Lowest level of a dodecomino with free and hard walls

A · · · B
C D E F G
H I J K L

In the union of these 12 unit squares, a particle has the energy ∫|∇ψ|² + ∮αψ², so that ∂ψ/∂n + αψ = 0 on the boundary. Here α = ∞ (hard, ψ = 0) along the bottom of HIJKL, the right of BGL and the top of B; and α = 0 (free, or Neumann) on every other wall. Bound the lowest eigenvalue λ, in the continuum. Then bound the probabilities of some well-occupied squares.

Bounds, including those on probabilities, are rounded outwards (lower ones down, upper ones up). Gaps and the probabilities' ranges come from the printed bounds.

Along a straight run of squares, the energy per unit probability is at least the lowest level of an interval with the same length and end coefficients.

direction | runs | length | α at the ends | level ≥
along x | A | 1 | 0, 0 | 0
along x | B | 1 | 0, ∞ | 2.4674
along x | CDEFG, HIJKL | 5 | 0, ∞ | 0.0986
along y | ACH | 3 | 0, ∞ | 0.2741
along y | BGL | 3 | ∞, ∞ | 1.0966
along y | DI, EJ, FK | 2 | 0, ∞ | 0.6168

No square's two runs are cheaper than A's, so slicing gives λ ≥ 0.2741.

From above, try a piecewise bilinear ψ with these corner values:

18 18  ·  ·  0  0
15 13  7  4  1  0
 8  7  5  3  1  0
 0  0  0  0  0  0

Summed over A to L, ∫|∇ψ|² = (106 + 4 + 268 + 208 + 52 + 40 + 6 + 340 + 226 + 106 + 34 + 4)/6 = 697/3 and ∫ψ² = (9268 + 4 + 4294 + 2404 + 838 + 202 + 12 + 676 + 436 + 196 + 52 + 4)/36 = 9193/18. So λ ≤ 4182/9193 ≤ 0.4550.

Hersch's method gives each shared edge its own number p, and adds p∫ψ² over that edge to the energy on one side and −p∫ψ² on the other, which changes nothing in total. Each square then separates into intervals with these Robin coefficients at their ends (α at walls), and λ is at least the lowest square's level. The table gives each interval's two coefficients and its ground state, with rounded constants and coordinates measured within the square, and adds up the exact levels, each rounded down.

square | x ends: ground state | y ends: ground state | level ≥
A | (0, 0): 1 | (0.493, 0): cos(0.649(1−y)) | 0.4216
B | (0, ∞): cos(πx/2) | (−1.603, ∞): sinh(1.43(1−y)) | 2.4674 − 2.0421 = 0.4253
C | (0, 0.512): cos(0.660x) | (0.945, −0.493): sinh(0.110y + 0.12) | 0.4354 − 0.0121 = 0.4233
D | (−0.512, 0.525): sinh(0.505(1−x) + 2.0) | (0.886, 0): cos(0.823(1−y)) | −0.2548 + 0.6765 = 0.4217
E | (−0.525, 0.679): sinh(0.439(1−x) + 0.77) | (0.782, 0): cos(0.784(1−y)) | −0.1928 + 0.6147 = 0.4219
F | (−0.679, 1.448): sinh(0.413(1−x) + 0.29) | (0.747, 0): cos(0.770(1−y)) | −0.1709 + 0.5931 = 0.4222
G | (−1.448, ∞): sinh(1.21(1−x)) | (0.78, 1.603): cos(1.38y − 0.52) | −1.4706 + 1.8952 = 0.4246
H | (0, 0.285): cos(0.510x) | (∞, −0.945): sin(0.404y) | 0.2598 + 0.1631 = 0.4229
I | (−0.285, 0.532): sin(0.297(1−x) + 0.51) | (∞, −0.886): sin(0.578y) | 0.0880 + 0.3343 = 0.4223
J | (−0.532, 0.68): sinh(0.451(1−x) + 0.80) | (∞, −0.782): sin(0.791y) | −0.2039 + 0.6261 = 0.4222
K | (−0.68, 1.069): sinh(0.548(1−x) + 0.57) | (∞, −0.747): sin(0.850y) | −0.2999 + 0.7217 = 0.4218
L | (−1.069, ∞): sinh(0.458(1−x)) | (∞, −0.78): sin(0.795y) | −0.2099 + 0.6316 = 0.4217

Hence λ ≥ 0.4216, set by A. Subdividing tightens this. Each row below uses the optimal p on its grid for the lower bound, and Rayleigh–Ritz with piecewise biquadratic functions for the upper one. Graded parts grow as 1:3:5:… from both ends.

parts per side | numbers p | functions | lower | upper | gap/upper | time
1 | 15 | 48 | 0.4221 | 0.4322 | 2.3% | 6 ms
2 equal | 78 | 192 | 0.4261 | 0.4308 | 1.1% | 20 ms
4 graded | 348 | 768 | 0.4287 | 0.4300 | 0.30% | 30 ms
8 graded | 1464 | 3072 | 0.42951 | 0.42986 | 0.081% | 0.2 s
16 graded | 6000 | 12288 | 0.429739 | 0.429827 | 0.020% | 0.4 s

Add a potential ±v where the ground state has probability P. As a trial state it gives λ(±v) ≤ λ ± vP, so with λ ≤ 0.429827, Hersch's lower bounds on λ(+v) and λ(−v) confine P.

place | v | λ(+v) ≥ | λ(−v) ≥ | proved range of P | best trial state
A | 0.02 | 0.440243 | 0.418989 | 52.0% to 54.2% | 53.1%
C | 0.05 | 0.441331 | 0.417864 | 23.0% to 24.0% | 23.5%
D | 0.05 | 0.435323 | 0.423894 | 10.9% to 11.9% | 11.4%
E | 0.1 | 0.433426 | 0.425582 | 3.5% to 4.3% | 3.9%